Moment hierarchy for the spin-1/2 XXZ model in a field on the hyperoctagon lattice, Δ = 0.5, h = 1.5

Spins 1/2 with Pauli matrices X, Y, Z sit on the infinite hyperoctagon lattice (the cubic three-coordinated net (10,3)-a). Its 3D cell has four sites (A1 to A4), and A3(0,1,0) is A3 shifted by (0,1,0) cells. Each cell's six bonds are equivalent, with J = 1: A1–A2, A1–A3(0,1,0), A1–A4(0,0,−1), A2–A3, A2–A4, A3–A4(1,0,0).
H = Σ J (XᵢXⱼ + YᵢYⱼ + Δ ZᵢZⱼ) − h Σ Zᵢ counts each bond once, with Δ = 0.5 and h = 1.5. Bound the ground-state energy per site, e.

Bounds and proved ranges are rounded outwards (lower ends down, upper ends up). Gaps and percentages come from the printed numbers.

Let t be the mean of ⟨XX + YY⟩ over the bonds, z that of ⟨ZZ⟩ over the bonds and m that of ⟨Z⟩ over the sites. Then e = 1.5 t + 0.75 z − 1.5 m. Averaged over spin rotations about z, a bond has ⟨XX⟩ = ⟨YY⟩ = t/2. Squares give a first bound. Products are symmetrized, so that anticommuting strings cancel, and a string outside H is bounded by ±1.
Call A1 site 0 and A2, A3(0,1,0), A4(0,0,−1) sites 1 to 3, with T₁ = X₀X₁+X₀X₂+X₀X₃+Y₀Y₁+Y₀Y₂+Y₀Y₃, T₂ = Z₀Z₁+Z₀Z₂+Z₀Z₃ and T₃ = Z₀. For V = −2.81 − 0.5 T₁ − 0.31 T₂ + T₃,
  0 ≤ V² = 7.8961 + 2.81 T₁ + 1.7422 T₂ − 5.62 T₃ + 0.25 T₁² + 0.31 T₁T₂ − T₁T₃ + 0.0961 T₂² − 0.62 T₂T₃ + T₃².
On average T₁ = 3t, T₂ = 3z, T₃ = m, T₁² ≤ 18 − 6z, T₁T₂ = −3t, T₁T₃ = 0, T₂² ≤ 9, T₂T₃ = 3m and T₃² = 1, so 7.5 t + 3.7266 z − 7.48 m ≥ −14.261.
Multiplying by 0.2 gives e ≥ −2.8522 + R, with the remainder R = 0.00468 z − 0.004 m. Since z ≥ −1 and m ≤ 1, R ≥ −0.00868. So e ≥ −2.8609.

Any state bounds e from above. These repeat a unit along the given cell vectors, perhaps with commuting or disjoint gates on top, so that interval arithmetic can evaluate them on the infinite lattice.
optimized unit | repeated by | e ≤
eight unentangled spins | (1,1,0) (1,0,1) (0,1,1) | −1.75 + 10⁻⁶
eight spins with 12 commuting gates exp(−iθSᶻSᶻ), one a bond, in local axes | (1,1,0) (1,0,1) (0,1,1) | −2.0320
one 16-site cluster | (1,1,2) (1,−1,0) (0,1,−1) | −1.9805
one 16-site cluster joined by one 4-site and four 3-site gates | (1,1,2) (1,−1,0) (0,1,−1) | −2.0695

The matrix ⟨P†Q⟩ over any list of operators is positive semidefinite in every state. A ground state averaged over symmetries keeps its energy, so entries can be equated under translations and 24 point operations, and many vanish or coincide by spin symmetries and time reversal. Optimizing over the remaining entries, or moments, is a semidefinite program, whose dual certificate is verified in interval arithmetic. The list is centred on A1, with 1 included, and reach is the sum of an operator's sites' distances from the centre, in bonds. For example, with A1, A2, A3(0,1,0), A4(0,0,−1) as sites 0 to 3, the matrix's real part includes
P \ Q | X₀ | X₁ | X₂ | iZ₀Y₂ | iZ₀Y₃
X₀ | 1 | (1/2)t | (1/2)t | (1/2)t | (1/2)t
X₁ | (1/2)t | 1 | ⟨X₁X₂⟩ | 0 | 0
X₂ | (1/2)t | ⟨X₁X₂⟩ | 1 | −z | 0
iZ₀Y₂ | (1/2)t | 0 | −z | 1 | ⟨X₁X₂⟩
iZ₀Y₃ | (1/2)t | 0 | 0 | ⟨X₁X₂⟩ | 1

rung | operators added (how many) | moments | e ≥ | relative gap to −2.0695 | uncertified t, z, m | seconds
1 | X, Y, Z to reach 1 (12); H's own bond strings to reach 1 (9) | 7 | −2.4470 | 18% | −1.22, −0.33, 0.25 | <0.1
2 | X, Y, Z to reach 5 (243); H's own bond strings to reach 5 (63) | 342 | −2.4470 | 18% | −1.22, −0.33, 0.25 | 0.6
3 | other Pauli strings on bonds to reach 3 (54) | 447 | −2.1990 | 6.3% | −1.09, −0.26, 0.25 | 1
4 | products of spins two steps apart to reach 2 (81) | 782 | −2.1628 | 4.5% | −1.08, −0.26, 0.23 | 2
5 | three-spin products to reach 2 (81) | 1221 | −2.1477 | 3.8% | −1.08, −0.26, 0.22 | 3
6 | other Pauli strings on bonds to reach 5 (126); products of spins two steps apart to reach 4 (216); three-spin products to reach 5 (324) | 3536 | −2.1268 | 2.8% | −1.07, −0.24, 0.23 | 21
Three-spin products live on connected triples.

Starting from rung 5's −2.1477, each group of operators is either dropped or extended by one shell, and the extensions' gains were used to choose rung 6:
operators | e ≥ if dropped | next reach (how many) | moments | e ≥ if extended
X, Y, Z | −2.2006 | 6 (387) | 1785 | −2.1438
H's own bond strings | −2.1482 | 7 (135) | 1627 | −2.1472
other Pauli strings on bonds | −2.1707 | 5 (126) | 1478 | −2.1425
products of spins two steps apart | −2.1599 | 4 (216) | 1836 | −2.1407
three-spin products | −2.1628 | 3 (243) | 1536 | −2.1388
Dropping X, Y, Z costs most, 0.0529 or 68% of that rung's gap. Of the extensions that were run, that of three-spin products gains most, 0.0089 or 11% of that rung's gap. Adding other Pauli strings on bonds gained 0.248 at first, but only 0.023 of that is lost by dropping them now.

Rung 6 raises the −2.8609 worked out above to −2.1268, with a separate certificate that isn't printed. So −2.1268 ≤ e ≤ −2.0695, which is 0.3195 to 0.3768 below the unentangled state's −1.75. Diagonalizing 16 sites with periods (1,2,1) (1,0,1) (1,0,−1) gives an uncertified −2.1364, which the lower bound rules out for the infinite lattice. Minimizing and maximizing a mean under rung 5 and e ≤ −2.0695 bounds it too.
symmetry-averaged mean | rung 6, uncertified | best trial state | proved range
t | −1.067 | −1.036 | −1.156 to −0.935
z | −0.238 | −0.201 | −0.442 to −0.052
m | 0.232 | 0.244 | 0.064 to 0.391
XX on A1–A3 (2 steps) | 0.367 | not run | 0.208 to 0.460
XX on A1–A3(−1,0,0) (3 steps) | −0.334 | not run | −0.474 to −0.074
XX on A1–A1(0,1,0) (3 steps) | −0.334 | not run | −0.475 to −0.074
XX on A1–A2(1,0,0) (4 steps) | 0.328 | not run | not run
XX on A1–A1(1,1,0) (4 steps) | 0.334 | not run | not run

At other values of h, rung 5 and a state with commuting gates, its repeating unit and angles chosen afresh for each row, give these bounds, beside the rung's uncertified means:
h | e ≥ | e ≤ | relative gap | t | z | m | XX on A1–A3
0 | −1.9885 | −1.8564 | 7.1% | −1.14 | −0.37 | 0.00 | 0.36
0.5 | −2.0046 | −1.8754 | 6.9% | −1.14 | −0.36 | 0.07 | 0.36
1 | −2.0564 | −1.9333 | 6.4% | −1.12 | −0.32 | 0.14 | 0.36
2 | −2.2818 | −2.1749 | 4.9% | −1.02 | −0.17 | 0.31 | 0.36
2.5 | −2.4607 | −2.3665 | 4.0% | −0.94 | −0.06 | 0.40 | 0.35
3.5 | −2.9730 | −2.9192 | 1.8% | −0.66 | 0.29 | 0.63 | 0.28